A ground-state mean from energy bounds: a compass model in a field on a graph of five sites and five bonds

Each site has a spin ½ with Pauli matrices X, Y, Z, and a string is a product of these. Enclose ⟨O⟩ in any ground state, for
  (a) H = −4X₁X₂ − 4Z₁Z₃ − 2Z₂Z₄ − 2Y₃Y₄ − 4X₄X₅ − 2X₁ − X₂ − X₃ − X₄ − X₅
    O = X₁ + X₂ + X₃ + X₄ + X₅
  (b) H = −X₁X₂ − Z₁Z₃ − Z₂Z₄ − X₃X₄ − 3Y₄Y₅ − Y₁ − Y₂ − Y₃ − Y₄ − Y₅
    O = Y₁ + Y₂ + Y₃ + Y₄ + Y₅

Bounds are rounded outwards (lower ones down, upper ones up). Percentages come from the rounded numbers as printed.

(a) For an upper bound, start from the state with X₁ = X₂ = X₃ = X₄ = X₅ = 1. With c = cos θ and s = sin θ, U = exp(iθG/2) has U†PU = cP + i·sPG if P anticommutes with G. Apply U in turn for
  G = Z₁Y₃, c₁ = 15/17, s₁ = 8/17
  G = Z₃Y₄, c₂ = 24/25, s₂ = −7/25
  G = Z₂Y₄X₅, c₃ = 40/41, s₃ = 9/41
Only products of the fixed strings have nonzero means in the starting state, so ⟨X₁X₂⟩ = c₁c₃ = 600/697, ⟨Z₁Z₃⟩ = s₁ = 8/17, ⟨Z₂Z₄⟩ = c₂s₃ = 216/1025, ⟨Y₃Y₄⟩ = −c₁s₂ = 21/85, ⟨X₄X₅⟩ = ⟨X₄⟩ = c₂c₃ = 192/205, ⟨X₁⟩ = c₁ = 15/17, ⟨X₂⟩ = c₃ = 40/41, ⟨X₃⟩ = c₁c₂ = 72/85, ⟨X₅⟩ = 1. This gives ⟨H⟩ = −4·(600/697) − 4·(8/17) − 2·(216/1025) − 2·(21/85) − 4·(192/205) − 2·(15/17) − 40/41 − 72/85 − 192/205 − 1 ≤ −15.5115.

If K = H + λO has ⟨K⟩ ≥ L in every state, then in a ground state λ⟨O⟩ is at least L minus the trial energy.

For λ = 1, K = −4X₁X₂ − 4Z₁Z₃ − 2Z₂Z₄ − 2Y₃Y₄ − 4X₄X₅ − X₁. On any set of mutually anticommuting strings P, Σ⟨P⟩² ≤ 1, because the operator Σ⟨P⟩P has the mean Σ⟨P⟩² and squares to that same number. These inequalities can be added with weights. The weighted sets
  4 × {X₁X₂, Z₁Z₃}
  1 × {Z₁Z₃, X₁}
  4 × {Z₂Z₄, Y₃Y₄, X₄X₅}
add up to 4⟨X₁X₂⟩² + 5⟨Z₁Z₃⟩² + 4⟨Z₂Z₄⟩² + 4⟨Y₃Y₄⟩² + 4⟨X₄X₅⟩² + ⟨X₁⟩² ≤ 9. By Cauchy–Schwarz, with each squared coupling divided by its coefficient in that sum,
  ⟨K⟩² ≤ 9·(16/4 + 16/5 + 4/4 + 4/4 + 16/4 + 1) = 639/5,
so ⟨O⟩ ≥ (−√(639/5) + 15.5115) ≥ 4.206.

For λ = −2, K = −4X₁X₂ − 4Z₁Z₃ − 2Z₂Z₄ − 2Y₃Y₄ − 4X₄X₅ − 4X₁ − 3X₂ − 3X₃ − 3X₄ − 3X₅. The weighted sets
  4 × {X₁X₂, Z₁Z₃}
  4 × {Z₁Z₃, X₁}
  3 × {Z₂Z₄, X₂}
  3 × {Z₁Z₃, Y₃Y₄, X₃}
  3 × {Z₂Z₄, Y₃Y₄, X₄}
  3 × {X₅}
  4 × {Z₂Z₄, Y₃Y₄, X₄X₅}
add up to 4⟨X₁X₂⟩² + 11⟨Z₁Z₃⟩² + 10⟨Z₂Z₄⟩² + 10⟨Y₃Y₄⟩² + 4⟨X₄X₅⟩² + 4⟨X₁⟩² + 3⟨X₂⟩² + 3⟨X₃⟩² + 3⟨X₄⟩² + 3⟨X₅⟩² ≤ 24. By Cauchy–Schwarz,
  ⟨K⟩² ≤ 24·(16/4 + 16/11 + 4/10 + 4/10 + 16/4 + 16/4 + 9/3 + 9/3 + 9/3 + 9/3) = 34656/55,
so ⟨O⟩ ≤ (√(34656/55) − 15.5115)/2 ≤ 4.796.

Hence 4.206 ≤ ⟨O⟩ ≤ 4.796, which is 5.9% of [−5, 5]. Numerically (uncertified) ⟨O⟩ ≈ 4.610.

(b) For an upper bound, start from the state with Y₁ = Y₂ = Y₃ = Y₄ = Y₅ = 1. Apply U in turn for
  G = X₁Z₂, c₁ = 15/17, s₁ = 8/17
  G = Z₁X₃, c₂ = 12/13, s₂ = −5/13
  G = Z₃X₄, c₃ = 40/41, s₃ = 9/41
Then ⟨X₁X₂⟩ = s₁c₂ = 96/221, ⟨Z₁Z₃⟩ = −s₂ = 5/13, ⟨Z₂Z₄⟩ = −s₁s₂s₃ = 360/9061, ⟨X₃X₄⟩ = c₂s₃ = 108/533, ⟨Y₄Y₅⟩ = ⟨Y₄⟩ = c₃ = 40/41, ⟨Y₁⟩ = c₁c₂ = 180/221, ⟨Y₂⟩ = c₁ = 15/17, ⟨Y₃⟩ = c₂c₃ = 480/533, ⟨Y₅⟩ = 1. This gives ⟨H⟩ = −96/221 − 5/13 − 360/9061 − 108/533 − 3·(40/41) − 180/221 − 15/17 − 480/533 − 40/41 − 1 ≤ −8.5611.

For λ = 1/2, K = −X₁X₂ − Z₁Z₃ − Z₂Z₄ − X₃X₄ − 3Y₄Y₅ − (1/2)Y₁ − (1/2)Y₂ − (1/2)Y₃ − (1/2)Y₄ − (1/2)Y₅. The weighted sets
  2 × {X₁X₂, Z₁Z₃, Y₁}
  1 × {Z₁Z₃, X₃X₄, Y₃}
  1 × {X₁X₂, Z₂Z₄, Y₂}
  1 × {Z₂Z₄, X₃X₄, Y₄}
  1 × {Y₅}
  6 × {Z₂Z₄, X₃X₄, Y₄Y₅}
add up to 3⟨X₁X₂⟩² + 3⟨Z₁Z₃⟩² + 8⟨Z₂Z₄⟩² + 8⟨X₃X₄⟩² + 6⟨Y₄Y₅⟩² + 2⟨Y₁⟩² + ⟨Y₂⟩² + ⟨Y₃⟩² + ⟨Y₄⟩² + ⟨Y₅⟩² ≤ 12. By Cauchy–Schwarz,
  ⟨K⟩² ≤ 12·(1/3 + 1/3 + 1/8 + 1/8 + 9/6 + (1/4)/2 + (1/4)/1 + (1/4)/1 + (1/4)/1 + (1/4)/1) = 85/2,
so ⟨O⟩ ≥ (−√(85/2) + 8.5611)/(1/2) ≥ 4.083.

For λ = −1, K = −X₁X₂ − Z₁Z₃ − Z₂Z₄ − X₃X₄ − 3Y₄Y₅ − 2Y₁ − 2Y₂ − 2Y₃ − 2Y₄ − 2Y₅. The weighted sets
  2 × {X₁X₂, Z₁Z₃, Y₁}
  2 × {Z₁Z₃, X₃X₄, Y₃}
  2 × {X₁X₂, Z₂Z₄, Y₂}
  2 × {Z₂Z₄, X₃X₄, Y₄}
  2 × {Y₅}
  3 × {Z₂Z₄, X₃X₄, Y₄Y₅}
add up to 4⟨X₁X₂⟩² + 4⟨Z₁Z₃⟩² + 7⟨Z₂Z₄⟩² + 7⟨X₃X₄⟩² + 3⟨Y₄Y₅⟩² + 2⟨Y₁⟩² + 2⟨Y₂⟩² + 2⟨Y₃⟩² + 2⟨Y₄⟩² + 2⟨Y₅⟩² ≤ 13. By Cauchy–Schwarz,
  ⟨K⟩² ≤ 13·(1/4 + 1/4 + 1/7 + 1/7 + 9/3 + 4/2 + 4/2 + 4/2 + 4/2 + 4/2) = 2509/14,
so ⟨O⟩ ≤ (√(2509/14) − 8.5611) ≤ 4.826.

Hence 4.083 ≤ ⟨O⟩ ≤ 4.826, which is 7.4% of [−5, 5]. Numerically ⟨O⟩ ≈ 4.557.